The hyperfine ground state of a vacancy with 27 nuclei

A spin 1, S₁, has H = Σ A S₁·I (model values, MHz) with 3 × ¹⁴N (I = 1, A = 50), 3 × ¹¹B (I = 3/2, A = 24), 3 × ¹⁴N (I = 1, A = 12), 3 × ¹⁴N (I = 1, A = 6), 6 × ¹⁴N (I = 1, A = 4), 6 × ¹¹B (I = 3/2, A = 3) and 3 × ¹¹B (I = 3/2, A = 1). Bound the lowest energy E₀.

Bounds are rounded outwards (lower ones down, upper ones up), term by term in the sums for δ. Errors come from the printed bounds.

E₀ is at least the sum of the minima of H's parts, and for spins a ≤ b a dot product lies between −a(b+1) and ab. Nucleus by nucleus, E₀ ≥ −3×50×1×(1 + 1) − 3×24×1×(3/2 + 1) − 3×12×1×(1 + 1) − 3×6×1×(1 + 1) − 6×4×1×(1 + 1) − 6×3×1×(3/2 + 1) − 3×1×1×(3/2 + 1) = −688.5.

Call the groups' total spins S₂ to S₈. A star of bonds has no sign problem, so by Perron–Frobenius the ground state has each at its largest size, K = 3×1 = 3 for S₂, 3×3/2 = 9/2 for S₃, 3×1 = 3 for S₄, 3×1 = 3 for S₅, 6×1 = 6 for S₆, 6×3/2 = 9 for S₇ and 3×3/2 = 9/2 for S₈. Lieb–Mattis gives its total spin, S = |3 + 9/2 + 3 + 3 + 6 + 9 + 9/2 − 1| = 32. The collinear state gives E₀ ≤ −1×(50×3 + 24×9/2 + 12×3 + 6×3 + 4×6 + 3×9 + 1×9/2) = −367.5, and group by group E₀ ≥ −50×1×(3 + 1) − 24×1×(9/2 + 1) − 12×1×(3 + 1) − 6×1×(3 + 1) − 4×1×(6 + 1) − 3×1×(9 + 1) − 1×1×(9/2 + 1) = −467.5.

Slice the couplings into nested layers, each with one coupling to a sum of spins S(…):
  26 S₁·S₂ ≥ −26×1×(3 + 1) = −104
  12 S₁·S(2,3) ≥ −12×1×(15/2 + 1) = −102
  6 S₁·S(2,3,4) ≥ −6×1×(21/2 + 1) = −69
  2 S₁·S(2,3,4,5) ≥ −2×1×(27/2 + 1) = −29
  S₁·S(2…6) ≥ −1×1×(39/2 + 1) = −20.5
  2 S₁·S(2…7) ≥ −2×1×(57/2 + 1) = −59
  S₁·S(2…8) ≥ −1×1×(33 + 1) = −34
So E₀ ≥ −417.5.

Split S₁ into 2 spins 1/2, and minimize each alone. For spin 1/2 and A > 0 the ground state has every group up and the central spin down, mixed with single flip-flops. Its energy is −ΣAK/2 − δ, where the secular equation reads δ = Σ A²K/(2ΣAK + 2δ − A). Here 2ΣAK = 735 and A²K = 50²×3 = 7500, 24²×9/2 = 2592, 12²×3 = 432, 6²×3 = 108, 4²×6 = 96, 3²×9 = 81, 1²×9/2 = 4.5. The right side falls with δ, so upper and lower bounds alternate, starting from half the largest A:
  δ ≤ 25 gives δ ≥ 7500/735 + 2592/761 + 432/773 + 108/779 + 96/781 + 81/782 + 4.5/784 ≥ 10.2 + 3.4 + 0.55 + 0.13 + 0.12 + 0.1 + 0.005 = 14.505
  δ ≥ 14.505 gives δ ≤ 7500/714.01 + 2592/740.01 + 432/752.01 + 108/758.01 + 96/760.01 + 81/761.01 + 4.5/763.01 ≤ 10.51 + 3.51 + 0.58 + 0.15 + 0.13 + 0.11 + 0.006 = 14.996
  δ ≤ 14.996 gives δ ≥ 7500/714.992 + 2592/740.992 + 432/752.992 + 108/758.992 + 96/760.992 + 81/761.992 + 4.5/763.992 ≥ 10.489 + 3.498 + 0.573 + 0.142 + 0.126 + 0.106 + 0.005 = 14.939
  δ ≥ 14.939 gives δ ≤ 7500/714.878 + 2592/740.878 + 432/752.878 + 108/758.878 + 96/760.878 + 81/761.878 + 4.5/763.878 ≤ 10.492 + 3.499 + 0.574 + 0.143 + 0.127 + 0.107 + 0.006 = 14.948
So E₀ ≥ −2×(735/4 + 14.948) = −397.396.

From above, couple spins of sizes a and b to c (a ⊗ b → c), step by step. In a coupled state Sᵢ acts as gᵢS(X) (projection theorem), with g = 1 at first. Joining X to Y adds the energy G times the product S(X)·S(Y), where G = Σ A gᵢgⱼ over the bonds between them:
  Align S(2,3,4) to 21/2: g = 2/7 for spin 3 and 3/7 for spin 9/2.
  Align S(5,6,7,8) to 45/2: g = 2/15 for spin 3, 1/5 for spin 9/2, 4/15 for spin 6 and 2/5 for spin 9.
  S₁ with S(2,3,4), 1 ⊗ 21/2 → 19/2: product (99.75 − 2 − 120.75)/2 = −11.5, G = 50×(2/7) + 24×(3/7) + 12×(2/7) = 28, energy −322; g scales by (2 − 11.5)/99.75 = −2/21 and 23/21.
  S(1,2,3,4) with S(5,6,7,8), 19/2 ⊗ 45/2 → 32: product (1056 − 99.75 − 528.75)/2 = 213.75, G = 6×(−2/21)×(2/15) + 4×(−2/21)×(4/15) + 3×(−2/21)×(2/5) + 1×(−2/21)×(1/5) = −14/45, energy −66.5.
So E₀ ≤ −322 − 66.5 = −388.5, with S = 32.

Diagonalizing 36 states certifies −396.89 ≤ E₀ ≤ −396.88 MHz. Measured from the upper end, and relative to the 29.38 that it gains below the collinear state, the errors are 993% for nuclei, 240% for groups, 70% for layers, 1.8% for δ and 29% for the coupled state. At total Sᶻ = 32, ⟨Sᶻ⟩ ≈ −0.920 for S₁, 2.945 for S₂, 4.481 for S₃, 2.997 for S₄, 2.999 for S₅, 5.999 for S₆, 8.999 for S₇ and 4.500 for S₈.